Random isotopes in a harmonic square-kagome lattice: the zero-point energy

Atoms of mass 1 on the infinite square-kagome lattice (a square array of squares of A sites, whose facing sides form triangles with a shared tip B) have one displacement x each. An A site (2/3 of all) has 2 square bonds and 2 tip bonds, and a B site has 4 tip bonds. A bond costs ½K(x_i − x_j)², with K = 4 (square) and 1 (tip). Independently, with probability 2/3, each B atom has its mass multiplied by 1/2.
Bound the quantum ground-state energy per atom, e, with ħ = 1.

Bounds and ranges, including those in percent, are rounded outwards (lower ends down, upper ends up). Gaps and other percentages come from the printed bounds.

Let ξ = 1 or 2 be the factor on a B atom's inverse mass, so that ξ_k = ⟨ξᵏ⟩ = 5/3, 3, 17/3, 11. With D the force-constant matrix in mass-weighted coordinates, e = ½ tr √D per atom. This is 1.3021905 to 1.3022307 if every ξ = 1, and 1.4359096 to 1.4359505 if every ξ = 2. It is jointly concave in the ξ's and, as a trace norm, jointly convex in their square roots. By Jensen's inequality, the uniform crystal with ξ = 5/3 gives e ≤ 1.395986, and that with ξ = 1.628 ≤ ⟨√ξ⟩² gives e ≥ 1.391067. With Φ the force constants, D has the spectrum of D′ = √Φ M⁻¹ √Φ, which is linear in the ξ's. Raising one ξ lowers D′^(−1/2), and with it the slope of e in any other, so e is also concave in the probability. Two pure domains thus give e ≥ 1/3 × 1.3021905 + 2/3 × 1.4359096 ≥ 1.391336.

At most μ₀ = 1 mode per atom can have ω > 0. The moments μ_k = tr Dᵏ per atom are sums over closed walks on the atoms. Staying has the weight 10/m on A and 4/m on B, and stepping along a bond −K/m. Using one B atom j times brings a factor ξ_j:
μ₁ = 20/3 + (4/3)ξ₁ = 80/9
μ₂ = 88 + (8/3)ξ₁ + (16/3)ξ₂ = 976/9
μ₃ = 3920/3 + 24ξ₁ + 16ξ₂ + (64/3)ξ₃ = 13640/9
μ₄ = 20832 + (832/3)ξ₁ + (416/3)ξ₂ + (8/3)ξ₁² + (256/3)ξ₃ + (256/3)ξ₄ = 624776/27

Now 2e sums ω over the modes, and μ_k sums ω²ᵏ. By Hölder's inequality, e ≤ ½√(μ₀μ₁) ≤ 1.4908 and e ≥ ½√(μ₁³/μ₂) ≥ 1.2724. Polynomials that are nonnegative for ω ≥ 0 and have no odd power beyond ω, summed over the modes, do better:
(ω − 2)²(ω − 4)²(ω² + 12ω + 44) = ω⁶ − 48ω⁴ + 1200ω² − 3456ω + 2816 ≥ 0, so 6912e ≤ 2816μ₀ + 1200μ₁ − 48μ₂ + μ₃, or e ≤ 1.4168.
ω(ω − 3)²(ω − 4)²(61ω³ + 854ω² + 4309ω + 8232) = 61ω⁸ − 3194ω⁶ + 64621ω⁴ − 762480ω² + 1185408ω ≥ 0, so 2370816e ≥ 762480μ₁ − 64621μ₂ + 3194μ₃ − 61μ₄, or e ≥ 1.3493.

Such polynomials with n double roots need the moments up to μ_2n, and the best roots are Gauss nodes. The moments are exact, from an expansion in the fluctuations of ξ with the listed number of terms.
n | μ_2n/μ_(2n−1) | terms | e ≥ | e ≤ | gap/upper bound | seconds from n − 1 to n
2 | 15.3 | 58 | 1.3517 | 1.4163 | 4.6% | 0.001
3 | 16.9 | 156 | 1.3731 | 1.3986 | 1.8% | 0.002
4 | 17.5 | 412 | 1.3829 | 1.3938 | 0.78% | 0.002
5 | 17.8 | 1034 | 1.3875 | 1.3927 | 0.37% | 0.003
6 | 17.9 | 2610 | 1.3891 | 1.3923 | 0.23% | 0.006
8 | 18.0 | 14926 | 1.39039 | 1.39170 | 0.094% | 0.03
10 | 18.0 | 81922 | 1.39081 | 1.39154 | 0.052% | 0.2
12 | 18.0 | 435238 | 1.39106 | 1.39148 | 0.030% | 1
14 | 18.0 | 2273138 | 1.391177 | 1.391435 | 0.019% | 9
The moments haven't caught up with the lower bound from uniform crystals, and 1.391336 ≤ e ≤ 1.391435.

The random mixture lies at most 0.0071% above two pure domains. At other probabilities, with n = 13 or the domains for the lower bound:
probability | μ₁ | μ₂ | e ≥ | e ≤ | excess over domains
0.1 | 122/15 | 1468/15 | 1.315562 (domains) | 1.315673 | at most 0.0085%
0.25 | 25/3 | 302/3 | 1.335620 (domains) | 1.335738 | at most 0.0089%
0.5 | 26/3 | 316/3 | 1.369050 (domains) | 1.369168 | at most 0.0087%
0.75 | 9 | 110 | 1.402479 (domains) | 1.402592 | at most 0.0080%
0.9 | 9.2 | 112.8 | 1.422537 (domains) | 1.422639 | at most 0.0072%